Stark shift of (E)-2-fluoroethenol at 30 kV/cm

Treat (E)-2-fluoroethenol (SMILES O/C=C/F), with the dihedral C–C–O–H near 180°, as a rigid rotor with principal axes a, b and c, ignoring nuclear spin and any torsion or inversion (whose tunnelling can average away a component of a real dipole). Its calculated dipole (B3LYP/def2-SVPD) is 1.88 D along the a axis and 1.16 D along the b axis. With no angular momentum about the field, a state is a function of the field's direction n = (x, y, z) in the frame (a, b, c). In GHz, with its rounded rotational constants, a coupling of 0.5034 per D·kV/cm and L = −i n×∇ on the unit sphere,

H = 55.6 L_x² + 4.04 L_y² + 3.77 L_z² − 28.4x − 17.5y.

Bound its lowest eigenvalue E, and how well 30 kV/cm orients the dipole. All claims are about this model, not about experiment.

Bounds, including derived ones and any figure marked "at least", are rounded outwards (lower ones down, upper ones up), and the field term's minimum is rounded down. Gaps and percentages come from the printed bounds.

The field term alone gives E ≥ −33.3589. To use the kinetic energy, take Barta's bound E ≥ min Hψ/ψ with ψ = exp(k·n). The linear part of this local energy is (7.81k_x − 28.4)x + (59.37k_y − 17.5)y, when k_z = 0, and the rest is −55.6(n×k)_x² − 4.04(n×k)_y² − 3.77(n×k)_z². Cancelling the linear part, with k ≈ (3.64, 0.295, 0), proves E ≥ −58.3, worse than before. The better choice k = (1.5, 0.24, 0) has

Hψ/ψ ≈ −16.685x − 3.251y − 0.217x² + 2.714xy − 8.483y² − 12.293z².

Add 12.3(x² + y² + z² − 1), which is zero, and complete the squares:

12.08(x + 0.1123y − 0.6904)² + 3.665(y − 0.1879)² + 0.00744z² − 18.189.

Done in exact fractions, this gives E ≥ −18.19.

From above, k = (1.8, 0.26, 0) has |⟨n⟩| = coth 2|k| − 1/(2|k|) = 0.7264621, with |k| = 1.818681, and energy (0.7264621/1.818681)(3.905·1.8² + 29.685·0.26² − 28.4·1.8 − 17.5·0.26). Hence E ≤ −16.381.

For a convergent ladder, keep the spherical harmonics up to J, and within the rest replace the field term by its minimum, about −33.3589. That lowers H and leaves only shell J + 1 coupled; higher shells lie above 3.77(J + 2)(J + 3) − 33.3589. At J = 0 the coupled levels solve E = −28.4²/[3(−25.55 − E)] − 17.5²/[3(26.01 − E)], the rest of shell 1 lies at 26.28, and the bound is the least of all these.

J | lower | Ritz (upper) | gap/|E| | time
0 | −34 | 0 | 207% | 4 ms
1 | −22.5 | −13.8 | 53% | 5 ms
2 | −16.69 | −16.23 | 2.8% | 6 ms
3 | −16.462 | −16.450 | 0.073% | 6 ms
4 | −16.45839 | −16.45824 | 0.00091% | 7 ms
5 | −16.458357 | −16.458355 | 1.2×10⁻⁵% | 9 ms

So the exponentials miss E by 11% from below and 0.47% from above, and the ladder passes them at J = 2 and J = 3. Second-order perturbation theory, −(28.4²/7.81 + 17.5²/59.37)/3 = −36.1, is too low by at least 19. Harmonic libration about the field, with quanta 15.86 and 34.87, gives half their sum less 33.3589, or −7.99, too high by at least 8.4. Taken alone, the dipole along a gives [−15.543, −15.542] and the dipole along b gives [−1.7023, −1.7022]; their sum is too low by at least 0.78.

E is concave in the field, and its slope against the relative field is −√(28.4² + 17.5²)⟨cos⟩, for the angle between dipole and field. At 29.7 and 30.3 kV/cm it is at least −16.23542 and −16.68176, against at most −16.45835 midway. So (−16.23542 + 16.45835)/0.01 ≤ √(28.4² + 17.5²)⟨cos⟩ ≤ (−16.45835 + 16.68176)/0.01, and for (E)-2-fluoroethenol ⟨cos⟩ lies in [0.6682, 0.6698]. The last Ritz state has ⟨n⟩ = (0.721, 0.105, 0), uncertified, for a dipole along (0.851, 0.525, 0). The next eigenvalue of this H, 7.81 above E without a field, lies in [7.547417, 7.547494] by the last row's matrices, which is 24.0057 to 24.0059 above it.

Gaps and ratios use the printed bounds unless stated. Intermediate decimals and uncertified values are each rounded from full precision. The comparisons with E use the table's best bounds, which are tighter than the worked exponentials'.